Error bounds on the spin population of Si in SiC⁻

SiC⁻ has a bond of 1.67 Å, with z pointing from Si to C. Ĥ is the Coulomb Hamiltonian of 9 electrons (12 more are frozen) in 8 orbitals: 5σ² 6σ² 2π⁴ 7σ¹ of Hartree–Fock (ROHF) in aug-cc-pVDZ, and the 3 virtual combinations closest to the STO-3G space. Its rounded integrals define a finite-basis problem, not the continuum one. Energies are in mEh, with totals counted from E(ROHF) = −326.636 Eh. The spin-averaged Fock levels are 5σ −599 (64% on C), 6σ −226 (86% on Si), 2π −93 (58% on C), 7σ 28 (87% on C), 3π 453 (58% on Si) and 8σ 848 (64% on Si). Percentages are uncertified weights of orbitals on atoms and, below, of vectors in excitations i → a of the ROHF determinant (only the largest are listed).

ψ is the lowest of 616 ²A₁ states (in C₂v), and A is the spin population of Si, n↑ − n↓ on that atom for the largest S_z. Operators are projected on these states. Atomic orbitals are the valence STO-3G functions, projected on the active orbitals and Löwdin-orthogonalized. Enclose ⟨A⟩ in ψ from the means E, a and standard deviations σ, Δ of Ĥ, A in trial states φ: configuration interaction truncated by excitation rank. A sharp floor under the second level may be used. Bounds are rounded outwards. Widths are taken from the printed bounds; other table entries, intermediate steps and diagnostics use unrounded values.

As an exception, ratios quoted in the text come from the printed numbers. Bounds on sin θ are rounded up, and the worst-case cos θ down.

The one-electron matrix of n↑ has the rounded eigenvalues 0 (×4), 1 (×4). Filling the unrounded ones from either end with 5 up spins and 4 down spins gives A₋ = −3 ≤ A ≤ A₊ = 4. The determinant's Δ² = 0.744² is 59% 2π → 3π, 19% 5σ → 8σ and 11% 7σ → 8σ, and its σ² = 331² is 40% 2π² → 3π², 18% 5σ 2π → 3π 8σ and 10% 2π 7σ → 3π 8σ. The second ²A₁ level (72% 6σ → 7σ), rounded down, is β = 55. A verified Cholesky factorization of Ĥ − β plus a rank-one term proves that only ψ lies below it (this step needs the whole matrix, and is not timed below).

Write ψ = φ cos θ + χ sin θ, with χ ⊥ φ. Any admixture of levels above β adds to the spread of φ's energy, so (Temple, Eckart) tan θ ≤ σ/(β − E), which for CISD is 122.6/(55 + 84.7): at worst, sin θ = 0.6597 and cos θ = 0.7515. If B ⪰ 0 has mean b in φ, Cauchy–Schwarz gives ⟨B⟩ ≥ ⟨ψ|B|φ⟩²/b ≥ (b cos θ − Δ sin θ)²/b for a positive bracket (Weinhold). Here a = 0.085 and Δ = 0.8120. For B = A + 3 the bracket is 3.085×0.7515 − 0.8120×0.6597 = 1.783, so ⟨A⟩ ≥ −3 + 1.783²/3.085 ≈ −1.97. For B = 4 − A the bracket is 3.915×0.7515 − 0.8120×0.6597 = 2.406, so ⟨A⟩ ≤ 4 − 2.406²/3.915 ≈ 2.53.

The same steps for each trial state, with the milliseconds taken to find it, give:
φ | dimension | ms | E | σ | a | Δ | sin θ ≤ | lower | upper
ROHF | 1 | <0.1 | 0.0 | 331 | 0.135 | 0.744 | 0.987 | A₋ | A₊
CIS | 12 | 0.2 | −4.7 | 325 | 0.047 | 0.713 | 0.984 | A₋ | A₊
CISD | 79 | 0.6 | −84.7 | 123 | 0.085 | 0.812 | 0.660 | −1.97 | 2.53
CISDT | 258 | 5 | −87.1 | 101 | 0.076 | 0.811 | 0.579 | −1.65 | 2.10
CISDTQ | 478 | 18 | −92.2 | 27.4 | 0.084 | 0.823 | 0.183 | −0.31 | 0.51
CISDTQ5 | 588 | 28 | −92.4 | 12.8 | 0.084 | 0.823 | 0.0863 | −0.08 | 0.26
CISDTQ56 | 614 | 36 | −92.5 | 0.391 | 0.0841 | 0.823 | 0.00265 | 0.0796 | 0.0885

The ROHF value, 0.135397, is first excluded by CISDTQ56, and that proves that correlation in this space lowers ⟨A⟩ by 0.0468 to 0.0558. ⟨A⟩ is positive, as CISDTQ56 is the first to prove. The width at CISDTQ56 is 17% of 0.0513, the distance from ROHF's 0.1354 to the uncertified true 0.0841.

Diagonalization (uncertified) gives E₀ = −92.45 and ⟨A⟩ = 0.08406, and locates the slack. For some of the trial states, the table compares the bound on sin θ that an exact E₀ would allow with the true value, and then shows what the error χ is made of and how much it changes ⟨A⟩:
φ | E − E₀ | Eckart's √((E − E₀)/(β − E₀)) | true sin θ | χ | unsigned cosine of χ and (A − a)φ | linear term, sin 2θ ⟨χ, Aφ⟩ | ⟨A⟩ − a
CISD | 7.8 | 0.23 | 0.076 | 51% quadruples | 0.018 | −0.0022 | −0.00084
CISDT | 5.3 | 0.20 | 0.060 | 82% quadruples | 0.072 | 0.0070 | 0.0079
CISDTQ | 0.27 | 0.043 | 0.010 | 75% 5-fold excitations | 0.030 | 0.00051 | 0.00054
CISDTQ5 | 0.054 | 0.020 | 0.0044 | 96% 6-fold excitations | 0.033 | 0.00024 | 0.00025
CISDTQ56 | 4.6×10⁻⁵ | 0.00056 | 0.00012 | 98% 7-fold excitations | 0.0028 | 5.5×10⁻⁷ | 5.6×10⁻⁷

At CISDT, the bound on sin θ is 9.7 times the truth: it allows for an error only 147 above E₀, while the root-mean-square excitation is 1690. For CISDT, (A − a)φ is 93% singles and χ mainly quadruples, and taking the two as parallel overstates the linear term 14-fold.

With CISDTQ56's sin θ ≤ 0.00265, other observables are bounded too:
observable | range | ROHF | a | Δ | lower | upper
inverse-distance sum at C, Σ1/r over the active electrons, with r measured from the C nucleus (in a₀⁻¹) | [3.11, 7.22] | 4.8768 | 4.8827 | 0.501 | 4.8800 | 4.8854
quadrupole moment Θ_zz, ½Σq(3z² − r²) over all charges q, about the centre of nuclear charge (in ea₀²) | [−26.5, 20.1] | −1.379 | −1.336 | 5.90 | −1.368 | −1.304

Varying Si–C, with new orbitals, CISDTQ56 gives:
Si–C | β − E | σ | sin θ ≤ | range | a | Δ | lower | upper
1.50 Å | 150 | 0.304 | 0.00204 | [−3, 4] | 0.0316 | 0.796 | 0.0283 | 0.0349
1.67 Å | 147 | 0.391 | 0.00265 | [−3, 4] | 0.0841 | 0.823 | 0.0796 | 0.0885
2.00 Å | 137 | 0.471 | 0.00345 | [−3, 4] | 0.173 | 0.856 | 0.167 | 0.180
2.30 Å | 110 | 0.583 | 0.00529 | [−3, 4] | 0.187 | 0.859 | 0.177 | 0.197
2.70 Å | 84 | 0.848 | 0.0101 | [−3, 4] | 0.060 | 0.808 | 0.043 | 0.077

So ⟨A⟩ rises at each step up to 2.00 Å.